How low can the lattice energy of rigid-ion LiVS₃ be, over all crystal structures?

Ions are modelled as classical hard spheres with central point charges: Li⁺ of radius 0.75 Å, V⁵⁺ of radius 0.45 Å and S²⁻ of radius 1.85 Å. Two ions that don't overlap have the energy Z_i Z_j/r, with r in Å, so the unit is e²/(4πε₀ Å), about 14.4 eV. The radii only define a model, which needn't reproduce a real compound. Bound E₀, the infimum of the Ewald energy per formula unit over all periodic arrangements with the composition LiVS₃, at any density and with any cell.

Bounds are rounded outwards (lower ones down, upper ones up). Gaps come from the printed bounds.

Onsager spreads each charge over its ion's surface. By Newton's theorem no pair energy changes, and the total with the self-energies Z²/(2R) is a nonnegative field energy. So E₀ ≥ −(1/0.75 + 25/0.45 + 12/1.85)/2 ≈ −(1.3333 + 55.5556 + 6.4865)/2 ≥ −31.7. Shells of like sign may overlap, since that only lowers their repulsion. So the cations' shells can grow by δ if the anions' shrink by δ. The best δ solves 1/(0.75 + δ)² + 25/(0.45 + δ)² = 12/(1.85 − δ)², and δ = 0.92 gives E₀ ≥ −(1/1.67 + 25/1.37 + 12/0.93)/2 ≈ −(0.5988 + 18.2482 + 12.9032)/2 ≥ −15.88.

The contact distances are Li–Li 1.5, Li–V 1.2, Li–S 2.6, V–V 0.9, V–S 2.3, S–S 3.7, and the radius ratios are 0.41 and 0.24. Each structure type (or its antitype) below has its free parameters tuned within a range and is shrunk until ions touch. Only the nearest shells are listed.
type | S around Li | S around V | touching, to 0.5% | volume (Å³) | E, at most
tilted perovskite (c/a = 2.65) | 3 at 2.61, 6 at 3.70 | 6 at 2.62, 6 at 4.97 | Li–S, S–S | 123 | −11.30
ilmenite (c/a = 2.83) | 3 at 2.60, 3 at 2.70 | 3 at 2.30, 3 at 3.08 | Li–S, V–S, S–S | 111 | −11.23
cubic perovskite | 12 at 3.70, 24 at 6.41 | 6 at 2.62, 24 at 5.85 | S–S | 143 | −11.18
BaNiO₃ (c/a = 0.7) | 6 at 4.27, 6 at 4.42 | 6 at 2.63, 6 at 5.09 | S–S | 207 | −9.94
The first is R-3c (hexagonal axes) with a = 6.841 and c/a = 2.651, Li at (0, 0, 1/4), V at (0, 0, 0), S at (0.381, 0, 1/4).
The tilted perovskite type lies 4.58 above the better smearing bound. No shells overlap in it, so all of that is field energy.

More generally, replace each pair energy by a smooth h_ij(r) that is no larger beyond contact. If the matrix of Fourier transforms ĥ_ij(k) is positive semidefinite, the sum of h over all pairs and self-pairs is a sum of squares over k, so E₀ ≥ −[h_LiLi(0) + h_VV(0) + 3h_SS(0)]/2. A semidefinite program takes h_ij as a Gaussian-smoothed pair energy plus a polynomial in r² times a Gaussian, and interval arithmetic verifies it. Its dual is the relaxed optimum, a set of neighbour shells (uncertified, and counted only above 0.02 neighbours) that no crystal need have. Gaps are relative to the best lattice energy found.
method | S touching Li | S touching V | h_LiLi(0), h_VV(0), h_SS(0) | lower bound | gap | seconds (per Gaussian width)
ionic radii | – | – | 1.333, 55.556, 2.162 | −31.7 | 181% | –
shifted radii | – | – | 0.599, 18.248, 4.301 | −15.88 | 41% | –
degree 3 | 1.11 | 6.08 | 0.435, 12.469, 4.288 | −12.89 | 14% | 0.5
degree 7 | 1.14 | 5.66 | 0.446, 12.816, 3.984 | −12.61 | 12% | 0.7
degree 15 | 1.12 | 5.61 | 0.443, 12.750, 3.988 | −12.58 | 11% | 2.4
Degree 23 gave no better verified bound. So −12.58 ≤ E₀ ≤ −11.30.

nearest shells | relaxed optimum | tilted perovskite type
Li around Li | 7.4 at 6.31 | 6 at 4.97, 6 at 6.84
V around Li | 1.44 at 4.80, 1.38 at 7.75 | 6 at 4.23, 2 at 4.53
S around Li | 1.12 at 2.60, 4.64 at 5.29 | 3 at 2.61, 6 at 3.70
V around V | 7.25 at 4.54, 7.25 at 5.62 | 6 at 4.97, 6 at 6.84
S around V | 5.61 at 2.30, 26.5 at 5.00 | 6 at 2.62, 6 at 4.97
S around S | 12.2 at 3.70, 15.5 at 5.76 | 8 at 3.70, 2 at 4.03
Without the hard cores between like charges, the bound falls to −14.23, and the optimum has S–S pairs at 2.49.